Classical spins with pseudo-dipolar terms on the bcc lattice, with J₁, P₁ and J₃

The infinite bcc lattice consists of the integer points (x, y, z) with all three coordinates even or all odd, with metric R² = x² + y² + z². Each site has a classical unit vector S in three dimensions, and each pair of class 1 has the energy J₁ S·S′ + P₁(n·S)(n·S′) and each pair of class 3 has the energy J₃ S·S′. For the separation (x, y, z) from S to S′, n is the shortest integer vector along it.

class | R² | example | pairs per site
1 | 3 | (0,0,0) to (1,1,1) | 4
3 | 8 | (0,0,0) to (2,2,0) | 6

Bound the ground-state energy per site, E₀, for (J₁, P₁, J₃) = (−2, −2, 1), (2, −3, 2), (3, −1, 1) and (2, 1, 1).

Decimal bounds are rounded outwards (lower ones down, upper ones up). Gaps come from the printed bounds.

The Luttinger–Tisza method relaxes |S| = 1 on every site to ⟨|S|²⟩ = 1 on average. The energy is then a quadratic form in Fourier modes, so E₀ ≥ min λ(k), where λ is the lowest eigenvalue of Λ = ½ Σ M e^(ik·r), summed over the separations r, with M the matrix of a bond S·MS′. Here k·r = ux + vy + wz. The nonzero upper entries are
Λ(x,x) = Λ(y,y) = Λ(z,z) = 4J₁ cos u cos v cos w + 4P₁ cos u cos v cos w + 2J₃(cos 2u cos 2v + cos 2u cos 2w + cos 2v cos 2w)
Λ(x,y) = −4P₁ sin u sin v cos w
Λ(x,z) = −4P₁ sin u cos v sin w
Λ(y,z) = −4P₁ cos u sin v sin w

Symmetric points of the zone, with some exact eigenvalues, are:
k₁ = (0°, 0°, 0°): 4J₁ + 4P₁ + 6J₃ (×3)
k₂ = (180°, 0°, 0°): 6J₃ − 4J₁ − 4P₁ (×3)
k₃ = (90°, 90°, 0°): −4P₁ − 2J₃, −2J₃, 4P₁ − 2J₃
k₄ = (90°, 90°, 90°): 6J₃ (×3)

For (−2, −2, 1), the largest singular value of M is 8 in class 1 and 1 in class 3, so term by term E₀ ≥ −4·8 − 6·1 = −38.
In floating point, λ = −10, 22, −10, 6 at the symmetric points. The least found is −12, at k = (45°, 45°, 0°). A grid of N steps along each reciprocal period misses at most B(2π/N)²/8, where B sums bounds on Λ's second derivatives in those phases. With B = 72, the grids N = 8, 64, 8192 (refined only where needed, in interval arithmetic) each have the least λ = −12, and so prove E₀ ≥ −17.6, −12.087, −12.0001, in 2 s.
Collinear spins with periods (1,1,1), (1,−1,1), (4,0,−4), pointing along [−1,0,−1] at (0,0,0), (2,0,0); [1,0,1] at (0,0,2), (4,0,0), have energies per site, coupling by coupling, of (−4, −8, 0) and E = −12. So −12.0001 ≤ E₀ ≤ −12. Relative to the size of the upper bound, the gaps were 217% (terms) and 0.00083% (Luttinger–Tisza, all from the grid and rounding).

For (2, −3, 2), the largest singular value of M is 7 in class 1 and 2 in class 3, so term by term E₀ ≥ −4·7 − 6·2 = −40.
Here λ = 8, 16, −16, 12 at the symmetric points. The least found is −16, at k₃. With B = 90, the grids N = 8, 64, 8192 each have the least λ = −16, and so prove E₀ ≥ −23.0, −16.11, −16.0001, in 1 s.
Collinear spins with periods (1,1,1), (1,−1,1), (2,0,−2), pointing along [1,0,1] at (0,0,0); [−1,0,−1] at (2,0,0), have energies (0, −12, −4) and E = −16. So −16.0001 ≤ E₀ ≤ −16. The gaps were 150% (terms) and 0.00063% (Luttinger–Tisza, all from the grid and rounding).

For (3, −1, 1), the largest singular value of M is 3 in class 1 and 1 in class 3, so term by term E₀ ≥ −4·3 − 6·1 = −18.
Here λ = 14, −2, −6, 6 at the symmetric points. The least found is −13/2, at k = (120°, 60°, 0°). With B = 48, the grids N = 8, 64, 8192 have the least λ = −6.4142, −6.4984, −13/2, and so prove E₀ ≥ −10.2, −6.557, −6.5001, in 2 s. The eigenvector there is linearly polarized.
Coplanar spins, optimized in the 8-site cell with periods (0,2,0), (2,0,−2), (3,1,5) (directions not listed), have energies (−0.7211, −3.5014, −1.8323) and E ≤ −6.0548. So −6.5001 ≤ E₀ ≤ −6.0548. The gaps were 197% (terms) and 7.4% (Luttinger–Tisza).

For (2, 1, 1), the largest singular value of M is 5 in class 1 and 1 in class 3, so term by term E₀ ≥ −4·5 − 6·1 = −26.
Here λ = 18, −6, −6, 6 at the symmetric points. The least found is −8, at k = (135°, 45°, 0°). With B = 54, the grids N = 8, 64, 8192 each have the least λ = −8, and so prove E₀ ≥ −12.2, −8.066, −8.0001, in 2 s.
Collinear spins with periods (0,2,0), (2,0,−2), (1,1,3), pointing along [1,0,−1] at (0,0,0), (2,0,0); [−1,0,1] at (1,1,1), (4,0,0), have energies (−4, −4, 0) and E = −8. So −8.0001 ≤ E₀ ≤ −8. The gaps were 225% (terms) and 0.0013% (Luttinger–Tisza, all from the grid and rounding).